Young-diagram inequalities for an SU(4) strip with three sites, six squares and one hexagon per cell

For each n ∈ ℤ, the sites aₙ, bₙ and cₙ have four states (colours), P swaps two sites, and

H = Σₙ [P(aₙ, bₙ) + P(aₙ, cₙ) + P(cₙ, aₙ₊₂) + P(aₙ, aₙ₊₁) + P(bₙ, bₙ₊₁) + P(cₙ, cₙ₊₁)].

Bound the ground-state energy per cell, e, in exact rationals.

Bounds are rounded outwards (lower ones down, upper ones up), but values after ≈ are rounded to the nearest. The gap and percentages come from the printed bounds.

Averaged over n, let x = ⟨P(aₙ, bₙ)⟩, y = ⟨P(aₙ, cₙ) + P(cₙ, aₙ₊₂)⟩/2, z = ⟨P(aₙ, aₙ₊₁)⟩, u = ⟨P(bₙ, bₙ₊₁)⟩ and v = ⟨P(cₙ, cₙ₊₁)⟩, so that e = x + 2y + z + u + v. A block here is two groups of sites, with one coupling inside each and one between them. The sum P(A) of all swaps in a group equals Σ(column − row) over the boxes of its Young diagram, which has at most four rows and is written by row lengths. The swaps across are P(A; B) = P(A ∪ B) − P(A) − P(B), and α⊗β → γ gives the diagrams of A, B and A ∪ B. A block's lowest level, averaged over its images under the lattice's symmetries, is a linear inequality on the means, and a linear program combines these.

Single bonds give x ≥ −1, y ≥ −1, z ≥ −1, u ≥ −1 and v ≥ −1, so e ≥ −1 − 2 − 1 − 1 − 1 = −6. Such blocks of three or four gain nothing in x, y, z, u and v alone.

Blocks of five sites:
- P(a₁, c₂, a₃; c₁, a₂) is least for [21]⊗[11] → [2111], at −5 − 0 + 1 = −4, so 3y + 2z + v ≥ −4 (the last optimum had −6).
- P(c₁, a₂, c₃; c₂, a₃) is least for [21]⊗[11] → [2111], at −5 − 0 + 1 = −4, so 3y + z + 2v ≥ −4 (was −6).
Then e = x + (1/3)(3y + 2z + v) + (1/3)(3y + z + 2v) + u ≥ −1 − 4/3 − 4/3 − 1 = −14/3 ≈ −4.6667. An optimal point is x = −1, y = −2/3, z = −2/3, u = −1, v = −2/3.

Blocks of six sites:
- P(c₁, a₂, c₃, a₄; c₂, a₃) is least for [211]⊗[2] → [2211], at −5 + 2 − 1 = −4, tied with [22]⊗[11] → [2211], [22]⊗[2] → [222] and [31]⊗[11] → [3111], so 2y + z + v ≥ −2 (was −8/3).
Then e = x + (2y + z + v) + u ≥ −1 − 2 − 1 = −4. An optimal point is x = −1, y = 0, z = −1, u = −1, v = −1.

Bring in the uncoupled p = ⟨P(aₙ, bₙ₊₁) + P(bₙ, aₙ₊₁)⟩/2, which must cancel in the end:
- 2P(b₁, a₂; b₂) − P(b₁, a₂) is least for [11]⊗[1] → [111], at 2(−3 + 1) − (−1) = −3, tied with [2]⊗[1] → [21], so 2x + 2u − p ≥ −3.
- P(a₁, b₁, a₂, a₃, b₃; b₂) is least for [221]⊗[1] → [2211], at −5 + 2 = −3, tied with [311]⊗[1] → [3111], so x + 2u + 2p ≥ −3.
Then e = (1/6)x + (1/3)(2x + 2u − p) + (1/6)(x + 2u + 2p) + (2y + z + v) ≥ −1/6 − 1 − 1/2 − 2 = −11/3 ≈ −3.6667. An optimal point is x = −1, y = −1/6, z = −2/3, u = −2/3, v = −1, p = −1/3.

All two-group blocks of up to six among nine consecutive sites (ordered a₁, b₁, c₁, a₂, …), with 18 unknowns, give e ≥ −3.6610 from 13 inequalities, a separate certificate that is not printed. The uncoupled p was picked with hindsight, by trying subsets of the means in this program's certificate.

From above, take products of antisymmetrized blocks. A swap is −1 inside one, and between blocks its mean is the chance of equal colours. Periods of 1, 2, 3 and 4 cells were searched.
- Single sites, repeated every two cells: give colour 1 to a₁, b₂, c₂ and colour 2 to b₁, c₁, a₂. Then x = 0, y = 0, z = 0, u = 0 and v = 0, so e ≤ 0.
- Pairs, repeated every two cells: antisymmetrize a₁b₁ in colours {1, 2} and a₂b₂ in colours {3, 4}; give colour 1 to c₂ and colour 3 to c₁. Then x = −1, y = 0, z = 0, u = 0 and v = 0, so e ≤ −1.
- Up to four sites, repeated every four cells: antisymmetrize a₁b₁a₂b₂ in a singlet, c₁c₂a₃c₃ in a singlet and b₃a₄b₄c₄ in a singlet. Then x = (−3×1 + 1/4)/4 = −11/16, y = (5×1/4 − 3×1)/8 = −7/32, z = (−1 + 3×1/4)/4 = −1/16, u = (−2×1 + 2×1/4)/4 = −3/8 and v = (−2×1 + 2×1/4)/4 = −3/8, so e ≤ −31/16 = −1.9375.

Numerically, weighted clusters of 8 sites certify e ≥ −3.606 (0.7 s for the best cluster tried), and a matrix-product state of bond dimension 32 certifies e ≤ −2.661 (17 s). The gap between the rational bounds −3.6610 (from all two-group blocks) and −31/16 is 1.72, about 41% of the best upper bound's depth below the infinite-temperature energy of 1.5.

The matrix-product state has x = −0.258, y = −0.450, z = −0.404, u = −0.614, v = −0.485 and p = 0.251 (uncertified).

With coupling J on the v bonds, e = x + 2y + z + u + Jv. Keep to coupled pairs. Other blocks then matter too:
- P(c₁, a₂, b₃, c₃, a₄; a₃) is least for [221]⊗[1] → [2211], at −5 + 2 = −3, tied with [311]⊗[1] → [3111], so x + 2y + 2z ≥ −3.

J | optimal x, y, z, u, v | e ≥
0 to 1 | −1, −1, 0, −1, 0 | −4
1 to 4 | −1, 0, −1, −1, −1 | −3 − J